Relaxation rate of a facilitated spin chain with a softened constraint

In equilibrium the sites of an infinite chain independently hold 0 or 1, with probabilities 1/2 and 1/2. Site i is redrawn at rate 1 if at least one of the sets {i + 1, i + 2}, {i − 2, i − 1, i + 1} and {i − 2, i − 1, i + 2} holds only 1's, and at rate 1/10 otherwise. Bound the generator's gap Δ.

All bounds are rounded outwards (lower ones down, upper ones up). The percentage width comes from the printed bounds, as does the percentage after “at least”, which is rounded down.

Minus the generator is H = Σhᵢ, where hᵢ = g(1 − average over site i), and the rate g depends on the context, which is written with a dot for that site. Comparison with independent sites gives Δ ≥ 1/10.

On 2 free sites (in parentheses) between fixed ones, the nonzero blocks of H are
00(00,01,10,11)00 (and 4 more with this spectrum): [[2,−1,−1,0], [−1,2,0,−1], [−1,0,2,−1], [0,−1,−1,2]]/20, eigenvalues 0, 1/10 (×2), 1/5
00(00,01,10,11)10 (and 3 more with this spectrum): [[2,−1,−1,0], [−1,11,0,−10], [−1,0,2,−1], [0,−10,−1,11]]/20, characteristic polynomial x(10x − 1)(200x² − 240x + 31), eigenvalues 0, 1/10, (12 − √82)/20, (12 + √82)/20
00(00,01,10,11)11 (and 3 more with this spectrum): [[11,−10,−1,0], [−10,20,0,−10], [−1,0,11,−10], [0,−10,−10,20]]/20, characteristic polynomial x(x − 1)(20x² − 42x + 13), eigenvalues 0, (21 − √181)/20, 1, (21 + √181)/20
01(00,01,10,11)10 (and 1 more with this spectrum): [[2,−1,−1,0], [−1,11,0,−10], [−1,0,11,−10], [0,−10,−10,20]]/20, characteristic polynomial x(20x − 11)(20x² − 33x + 4), eigenvalues 0, (33 − √769)/40, 11/20, (33 + √769)/40
11(00,01,10,11)11: [[2,−1,−1,0], [−1,2,0,−1], [−1,0,2,−1], [0,−1,−1,2]]/2, eigenvalues 0, 1 (×2), 2

On 3 free sites, the slowest blocks of H are
00(000,001,010,011,100,101,110,111)00 (and 1 more with this spectrum): [[3,−1,−1,0,−1,0,0,0], [−1,3,0,−1,0,−1,0,0], [−1,0,3,−1,0,0,−1,0], [0,−1,−1,12,0,0,0,−10], [−1,0,0,0,3,−1,−1,0], [0,−1,0,0,−1,3,0,−1], [0,0,−1,0,−1,0,3,−1], [0,0,0,−10,0,−1,−1,12]]/20, characteristic polynomial x(10x − 1)²(5x − 1)²(400x³ − 600x² + 188x − 15), eigenvalues 0, 1/10 (×2), 0.127, 1/5 (×2), 0.268, …
00(000,001,010,011,100,101,110,111)01 (and 2 more with this spectrum): [[3,−1,−1,0,−1,0,0,0], [−1,3,0,−1,0,−1,0,0], [−1,0,3,−1,0,0,−1,0], [0,−1,−1,12,0,0,0,−10], [−1,0,0,0,3,−1,−1,0], [0,−1,0,0,−1,3,0,−1], [0,0,−1,0,−1,0,12,−10], [0,0,0,−10,0,−1,−10,21]]/20, characteristic polynomial x(10x − 1)(5x − 1)(80x² − 60x + 7)(800x³ − 1560x² + 502x − 39), eigenvalues 0, 1/10, 0.119, (15 − √85)/40, 1/5, …

Upper bounds. A test function Σₓe^(ikx)uₓ gives Δ ≤ f/S, its Dirichlet form over its variance, per site. Below, [w] is 1 where the string w occurs and 0 elsewhere. For u = [000] at k = 0, f sums probability × rate × |change|² over one direction of each move that contributes: 00(1→0)00 1/32 × 1/20 × 9; 00(1→0)01 1/32 × 1/20 × 4; 00(1→0)10 1/32 × 1/20 × 1; 00(1→0)11 1/32 × 1/2 × 1; 10(1→0)00 1/32 × 1/20 × 4; 10(1→0)01 1/32 × 1/20 × 1; 1(1→0)00 1/16 × 1/20 × 1. S is the Fourier sum of the covariances at all distances. The best few distinct bounds from each length of string, with k the best multiple of π/2 or π/3 for each u:
u | mean | covariance at distance 0, 1, … | k | S | f | Δ ≤
[0] | 1/2 | 1/4 | 0 | 1/4 | 7/64 | 7/16
[00] | 1/4 | 3/16, 1/16 | 0 | 5/16 | 51/640 | 51/200
[10] | 1/4 | 3/16, −1/16 | π | 5/16 | 87/640 | 87/200
[000] | 1/8 | 7/64, 3/64, 1/64 | 0 | 15/64 | 31/640 | 31/150
[010] | 1/8 | 7/64, −1/64, 1/64 | π | 11/64 | 1/20 | 16/55
[0000] | 1/16 | 15/256, 7/256, 3/256, 1/256 | 0 | 37/256 | 21/640 | 42/185
[00000] | 1/32 | 31/1024, 15/1024, 7/1024, 3/1024, … | 0 | 83/1024 | 107/5120 | 107/415
[000000] | 1/64 | 63/4096, 31/4096, 15/4096, 7/4096, … | 0 | 177/4096 | 261/20480 | 87/295
Optimizing u on 2, 3, 7, 9 sites (2, 4, 64, 256 parameters, 0.5 s) gives Δ ≤ 0.255, 0.187, 0.1621, 0.1614 at k = 0.

Lower bounds. Let εₘ be the least nonzero level of m consecutive terms with the worst fixed boundary. Terms more than 2 apart commute, so their products are ≥ 0, and ‖h‖ ≤ 1. Squaring the block and adding its translates, as Knabe did, then gives Δ ≥ (mεₘ − 2²)/(m − 2), which no length below makes positive. More flexibly, a semidefinite program makes Σᵢⱼhᵢhⱼ/(m − |i − j|) − γΣhᵢ/m + Y⊗1 − 1⊗Y ≥ 0 on the block, where Y acts on the excited states of m − 1 terms, within each class of strings that they connect. Over all translates Y cancels and only distant products are missing, so H² ≥ γH and Δ ≥ γ.
m | largest matrix | εₘ ≥ | that boundary | unknowns in Y | γ | seconds
3 | 8 | 1/10 | 00…00 | 96 | fails (≈ −0.024) | 0.03
4 | 16 | 1/10 | 00…00 | 448 | 0.136 | 0.1
5 | 32 | 1/10 | 00…00 | 1920 | 0.1544 | 2
6 | 64 | 1/10 | 00…00 | 7936 | 0.1587 | 71
7 | 128 | 0.099999 | 00…00 | – | not run | 0.1
8 | 256 | 0.099999 | 00…00 | – | not run | 0.6

What mattered at m = 5. Each version of that inequality is limited by a worst block state (uncertified), whose products at distance 0, 1, … add up to about the best γ, in units of its energy. With Y = 0 it has 10, 60, 16, 10, 4% of its energy on successive terms (averaged over degenerate states), whereas Y forces equal shares.
version | % of its energy in the leading contexts | products by distance | γ
Y = 0 | 00·11: 23, 01·11: 11, 00·00: 10, 00·10: 10, the rest: 46 | 0.5311, −0.1582, −0.3465, 0.0261, 0.0012 | 0.0536
no products beyond distance 2 | 01·11: 11, 01·10: 11, 11·10: 10, 01·00: 10, the rest: 58 | 0.4436, −0.1299, −0.2157 | 0.0979
full | 00·10: 18, 00·00: 17, 01·00: 15, 00·11: 10, the rest: 40 | 0.253, −0.068, −0.059, 0.020, 0.009 | 0.1544

So 0.1587 ≤ Δ ≤ 0.1614, a width of 1.7% of the upper bound. The level ε₈ ≤ 0.100001, with ≈0, ≈0, ≈0, ≈0, ≈0, ≈0, ≈0, 100% of its energy on successive terms (averaged over its degenerate states), lies at least 36% below Δ: the ends put it inside the bulk gap.